Barta bounds for the 4dσ level of NeH¹⁰⁺ at R = 1

An electron in ℝ³ has H = −½Δ − 10/r_A − 1/r_B in atomic units, with A and B fixed 1 apart. With ξ = r_A+r_B and η = r_B−r_A, 4dσ is f(ξ)g(η), where f has one node and g has 2 nodes. We enclose its energy E without any integral.

Bounds are rounded outwards (lower ones down, upper ones up). Gaps come from the printed bounds.

For E = −2p², 2r_Ar_B(H−E) acts on fg as the sum of
X = −(ξ²−1)∂² − 2ξ∂ + p²(ξ²−1) − 11ξ and Y = −(1−η²)∂² + 2η∂ + p²(1−η²) − 9η.
X's second eigenvalue α and Y's third β grow with p and cancel at 4dσ, so α + β ≥ 0 at some p proves E ≥ −2p². Barta's inequality, applied between the nodes, keeps them within the ranges of Xf/f and Yg/g for trial functions with the right numbers of nodes. These ratios have poles unless Xf and Yg vanish at the nodes.

From below, take p = 1.415, t = (ξ−1)/(ξ+1) in [0,1), and f = (ξ+1)^(2.887) e^(−1.415ξ)h(t). Then Xf/f has the term (2.83×3.887 − 11)ξ ≥ 0.00021, and the rest is −11.0572 − 8.3348t − [t(1−t)²h″ + (1 − 1.886t − 4.774t²)h′]/h. Put h = (t−0.3323)exp(∫v dt) with v = ℓ + (t−0.3323)(−0.18), where ℓ ≈ 0.5193 has the least degree that makes Xf vanish at 0.3323. That makes the rest
−8.6270 − 0.3517t + 1.1861t² − 1.1041t³ + 0.2733t⁴ − 0.0324t⁵,
whose turning and end values are −8.6270 at t = 0, −8.6583 at 0.20, −8.6103 at 0.72 and −8.6559 at 1. Adding the ξ term's 0.00021, α ≥ −8.659.
Put g = (η−0.117)(η−0.84)exp(∫v dη) with v = ℓ + (η−0.117)(η−0.84)(0.011 − 0.005η), where ℓ ≈ 1.5069 − 0.0437η has the least degree that makes Yg vanish at 0.117 and 0.84. Then Yg/g = 2.0022 − 9η − 2.0022η² − (1−η²)(2.2192 − 0.1335η + 0.0356η² − 0.0168η³ + 0.0008η⁴ − 0.0002η⁵ + (3×10⁻⁵)η⁶) + 2η(1.5079 − 0.0547η + 0.0158η² − 0.005η³) − (−9.0172 − 5.8902η + 0.1760η² − 0.0536η³ + 0.02η⁴), the last bracket coming from differentiating the factor (η−0.117)(η−0.84). That is
8.8003 + 0.0396η − 0.1041η² − 0.0316η³ + 0.0048η⁴ − 0.0166η⁵ + 0.0008η⁶ − 0.0002η⁷ + (3×10⁻⁵)η⁸,
whose turning and end values are 8.7105 at η = −1, 8.8038 at 0.18 and 8.6930 at 1. So β ≥ 8.692, α + β ≥ 0.033, and E ≥ −2(1.415)² ≥ −4.005. Here and below, coefficients are shown rounded, but each step and value uses the exact ones.

From above, take p = 1.4, and f = (ξ+1)^(2.928) e^(−1.4ξ)h(t). Then Xf/f has the term (2.8×3.928 − 11)ξ ≤ −0.0016, and the rest is −11.1264 − 8.5732t − [t(1−t)²h″ + (1 − 1.744t − 4.856t²)h′]/h. Put h = (t−0.3413)exp(∫v dt) with v = ℓ + (t−0.3413)(−0.243), where ℓ ≈ 0.5432 has the least degree that makes Xf vanish at 0.3413. That makes the rest
−8.8226 − 0.2432t + 1.1608t² − 1.5107t³ + 0.4224t⁴ − 0.0590t⁵,
whose turning and end values are −8.8226 at t = 0, −8.8379 at 0.14, −8.8180 at 0.48 and −9.0524 at 1. Adding the ξ term's −0.0016, α ≤ −8.819.
Put g = (η−0.116)(η−0.84)exp(∫v dη) with v = ℓ + (η−0.116)(η−0.84)(0.012 − 0.008η), where ℓ ≈ 1.5031 − 0.0370η has the least degree that makes Yg vanish at 0.116 and 0.84. Then Yg/g = 1.96 − 9η − 1.96η² − (1−η²)(2.2136 − 0.1087η + 0.0375η² − 0.0260η³ + 0.0012η⁴ − 0.0003η⁵ + (6×10⁻⁵)η⁶) + 2η(1.5043 − 0.0492η + 0.0196η² − 0.008η³) − (−8.9915 − 5.8784η + 0.1387η² − 0.0633η³ + 0.032η⁴)
= 8.7379 − 0.0044η − 0.0211η² + 0.0199η³ − 0.0116η⁴ − 0.0257η⁵ + 0.0011η⁶ − 0.0003η⁷ + (6×10⁻⁵)η⁸,
whose turning and end values are 8.7169 at η = −1, 8.7381 at −0.09 and 8.6958 at 1. So β ≤ 8.739, α + β ≤ −0.08, and E ≤ −2(1.4)² ≤ −3.920.

At p = 1.415, α's floor −8.659 becomes −9.75 with the node 0.3323 at 0.3223, −8.89 with the node 0.3323 at 0.3423 and −8.74 without the coefficient −0.18. At p = 1.415, β's floor 8.692 becomes 7.53 with the node 0.117 at 0.067, 7.40 with the node 0.117 at 0.167, 3.40 with the node 0.84 at 0.79, 1.93 with the node 0.84 at 0.89, 8.689 without the coefficient 0.011 and 8.694 without the coefficient −0.005. A floor can rise here because the certificate's numbers were rounded. Without (ξ+1)^(2.887), Xf/f would fall like −8.17ξ and give no bound.

Tuning p, the nodes and the polynomials in the two exponents, of the listed degrees in t and η, gives these bounds on E. It starts from a fit to the finite-difference results below. The slack is how far the floors lie under α and β at the true p.
degrees | lower | upper | gap/(−E) | slack under α, β | time
1, 2 | −4.01 | −3.86 | 3.8% | 0.1, 0.02 | 0.1 s
1, 3 | −4.01 | −3.87 | 3.5% | 0.1, 0.005 | 0.1 s
2, 4 | −3.971 | −3.957 | 0.35% | 0.02, 0.001 | 0.1 s
2, 5 | −3.971 | −3.958 | 0.33% | 0.02, 0.0002 | 0.2 s
3, 6 | −3.9622 | −3.9610 | 0.030% | 0.0005, 2×10⁻⁵ | 0.1 s
4, 8 | −3.961999 | −3.961927 | 0.0018% | 0.0001, <10⁻⁶ | 0.2 s
5, 10 | −3.9619545 | −3.9619472 | 0.00018% | 6×10⁻⁶, <10⁻⁶ | 0.2 s

Finite differences, uncertified, give E ≈ −3.96195 and α = −β ≈ −8.736, with f vanishing at t ≈ 0.337 and g vanishing at η ≈ 0.116 and 0.840.